Glauber dynamics of the hard-core gas on the diamond lattice

Every site of the diamond lattice (each site has 4 neighbours) has a particle (●) or none (○). A configuration's weight has a factor 0 per bond with both ends occupied and 2/3 per particle. At rate 1 each site is redrawn given the rest. Bound the generator's least nonzero decay rate Δ, for all large periodic systems whose sides are multiples of 6 cells.

All bounds and ranges are rounded outwards (lower limits down, upper ones up). The percentage width comes from the printed bounds.

Dobrushin's bound. A one-site difference between two coupled copies heals at rate 1. It spreads to a neighbour no faster than its influence, the total variation by which it changes that neighbour's law. So Δ ≥ 1 − Σ influence. Throughout, outside neighbours are treated as independent, even if shared or adjacent, which only adds cases. A site's law, as one neighbour (the partner) changes, with one row for each value of its odds:
other neighbours | odds ●:○ without the partner | P(●) if the partner is ●, ○ | influence
●●● | 0:1 | 0, 0 | 0
○○○ | 2:3 | 0, 2/5 | 2/5
Here 1 − (4·2/5) is −3/5, so it fails.

Pairs. Minus the generator is a sum H of projectors hₓ = 1 − (conditional average over site x), which commute unless adjacent, so H² ≥ H + Σ{h,h′} over bonds. Also {h,h′} ≥ −c(h + h′), with c the two sites' maximal correlation given the rest. The largest distinct values:
their odds without each other | joint weights | c²
2:3, 2:3 | [[0,2], [2,3]] | 4²/(2·5·2·5) = 4/25
So the largest c equals the largest influence, and this gains nothing on Dobrushin.

Clusters. A semidefinite program shares the products in H² among the bonds and the connected sets of k sites, so that each set's Σb{h,h′} + Σah is ≥ 0 for every boundary. Then Δ ≥ 1 − Σa, summed over the sets that contain a site.
k | shapes | boundary cases | Δ ≥ (each a constant) | Δ ≥ (each a depends on the neighbours) | unknowns in the latter | seconds
2 | 1 | 2 | fails (≈ −0.60) | fails (≈ −0.60) | 1 | 0.01
3 | 1 | 7 | fails (≈ −0.26) | fails (≈ −0.26) | 5 | 0.01
4 | 2 | 18 | fails (≈ −0.038) | fails (≈ −0.038) | 11 | 0.04
5 | 3 | 49 | 0.0943 | 0.0943 | 25 | 0.2
Without the positive products of non-neighbours, k = 5 gives none.

Upper bound. Δ ≤ ⟨H²⟩/⟨H⟩ for any test function. Take Σεₓuₓ, with u = 1, 0 on ●, ○ and ε alternating in sign. With dₓ = hₓuₓ, the ratio is 1 + 2Σ_bonds Re(ε*ε′)⟨dd′⟩/Σ_sites |ε|²⟨d²⟩. Each average lies between its extremes over all boundary conditions of a surrounding patch:
patch | ⟨d²⟩ | ⟨dd′⟩ | Δ ≤
8 sites (0.01 s) | 0.047 to 0.221 | 0.0057 to 0.0686 | 0.897
10 sites (0.01 s) | 0.047 to 0.221 | 0.0057 to 0.0686 | 0.897
14 sites (0.02 s) | 0.047 to 0.185 | 0.0057 to 0.0622 | 0.877
20 sites (0.4 s) | 0.047 to 0.169 | 0.0057 to 0.0562 | 0.866
Per cell, the last is 1 + (−8·0.0057)/(2·0.169). So 0.0943 ≤ Δ ≤ 0.866, a width of 89% of the upper bound.